Barta bounds for the 4fσ level of BH⁵⁺ at R = 6

An electron in ℝ³ has H = −½Δ − 5/r_A − 1/r_B in atomic units, with A and B fixed 6 apart. With ξ = (r_A+r_B)/6 and η = (r_B−r_A)/6, 4fσ is f(ξ)g(η), where f has no node and g has 3 nodes. We enclose its energy E without any integral.

Bounds are rounded outwards (lower ones down, upper ones up). Gaps come from the printed bounds.

For E = −(1/18)p², 2r_Ar_B(H−E) acts on fg as the sum of
X = −(ξ²−1)∂² − 2ξ∂ + p²(ξ²−1) − 36ξ and Y = −(1−η²)∂² + 2η∂ + p²(1−η²) − 24η.
X's lowest eigenvalue α and Y's fourth β grow with p and cancel at 4fσ, so α + β ≥ 0 at some p proves E ≥ −(1/18)p². Barta's inequality, applied between the nodes, keeps them within the ranges of Xf/f and Yg/g for trial functions with the right numbers of nodes. These ratios have poles unless Xf and Yg vanish at the nodes.

From below, take p = 7, t = (ξ−1)/(ξ+1) in [0,1), and f = (ξ+1)^(1.58) e^(−7ξ). Then Xf/f has the term (14×2.58 − 36)ξ ≥ 0.12, and the rest is −23.7 − 2.496t, which runs from −23.700 at t = 0 to −26.196 at 1. Adding the ξ term's 0.12, α ≥ −26.08.
Put g = (η+0.88)(η−0.74)(η−0.96)exp(∫v dη) with v = ℓ + (η+0.88)(η−0.74)(η−0.96)(1.34), where ℓ ≈ 1.024 + 5.286η + 1.147η² has the least degree that makes Yg vanish at −0.88, 0.74 and 0.96. Then Yg/g = 49 − 24η − 49η² − (1−η²)(7.699 + 15.858η + 22.125η² + 5.399η³ + 11.349η⁴ + 0.130η⁵ + 1.796η⁶) + 2η(1.861 + 4.234η + 0.048η² + 1.34η³) − (−7.302 − 17.472η − 23.455η² − 2.488η³ − 8.04η⁴), the last bracket coming from differentiating the factor (η+0.88)(η−0.74)(η−0.96). That is
48.603 − 18.664η − 31.504η² + 13.045η³ + 21.496η⁴ + 5.269η⁵ + 9.553η⁶ + 0.130η⁷ + 1.796η⁸,
whose turning and end values are 50.164 at η = −1, 46.534 at −0.81, 51.201 at −0.28, 31.839 at 0.69 and 49.723 at 1. So β ≥ 31.83, α + β ≥ 5.75, and E ≥ −(1/18)(7)² ≥ −2.73. Here and below, coefficients are shown rounded, but each step and value uses the exact ones.

From above, take p = 4.82, and f = (ξ+1)^(2.7344) e^(−4.82ξ). Then Xf/f has the term (9.64×3.7344 − 36)ξ ≤ −0.000384, and the rest is −29.094 − 7.477t, which runs from −29.094 at t = 0 to −36.571 at 1. Adding the ξ term's −0.000384, α ≤ −29.09.
Put g = (η−0.0187)(η−0.6857)(η−0.9437)exp(∫v dη) with v = ℓ + (η−0.0187)(η−0.6857)(η−0.9437)(−0.4844), where ℓ ≈ 2.546 + 2.843η − 1.755η² has the least degree that makes Yg vanish at 0.0187, 0.6857 and 0.9437. Then Yg/g = 23.232 − 24η − 23.232η² − (1−η²)(9.030 + 10.925η − 0.011η² − 7.286η³ − 1.521η⁴ + 0.927η⁵ + 0.235η⁶) + 2η(2.552 + 2.515η − 0.957η² − 0.484η³) − (−13.434 − 27.211η − 13.525η² + 7.337η³ + 2.906η⁴)
= 27.636 − 2.610η + 4.364η² + 8.960η³ − 2.365η⁴ − 8.213η⁵ − 1.756η⁶ + 0.927η⁷ + 0.235η⁸,
whose turning and end values are 29.049 at η = −1, 29.010 at −0.91, 29.076 at −0.66, 27.354 at 0.20, 29.062 at 0.77 and 27.178 at 1. So β ≤ 29.08, α + β ≤ −0.01, and E ≤ −(1/18)(4.82)² ≤ −1.290.

At p = 7, β's floor 31.83 becomes 31.43 with the node −0.88 at −0.93, 32.00 with the node −0.88 at −0.83, 19.74 with the node 0.74 at 0.69, −16.79 with the node 0.74 at 0.79, −411.82 with the node 0.96 at 0.91 and 30.85 without the coefficient 1.34. A floor can rise here because the certificate's numbers were rounded. Without (ξ+1)^(1.58), Xf/f would fall like −22ξ and give no bound.

Tuning p, the nodes and the polynomials in the two exponents, of the listed degrees in t and η, gives these bounds on E. It starts from a fit to the finite-difference results below. The slack is how far the floors lie under α and β at the true p.
degrees | lower | upper | gap/(−E) | slack under α, β | time
0, 3 | −1.82 | −1.27 | 41% | 7, 0.2 | 0.2 s
0, 4 | −1.80 | −1.29 | 38% | 7, 0.2 | 0.2 s
1, 5 | −1.347 | −1.333 | 1.0% | 0.006, 0.03 | 0.1 s
1, 6 | −1.347 | −1.333 | 1.0% | 0.006, 0.03 | 0.2 s
2, 7 | −1.3438 | −1.3425 | 0.097% | 0.001, 0.007 | 0.2 s
3, 9 | −1.34313 | −1.34287 | 0.019% | 1×10⁻⁵, 0.001 | 0.2 s
4, 11 | −1.343016 | −1.342983 | 0.0025% | 1×10⁻⁶, 0.0002 | 0.3 s

Finite differences, uncertified, give E ≈ −1.34300 and α = −β ≈ −29.26, with g vanishing at η ≈ 0.055, 0.692 and 0.946.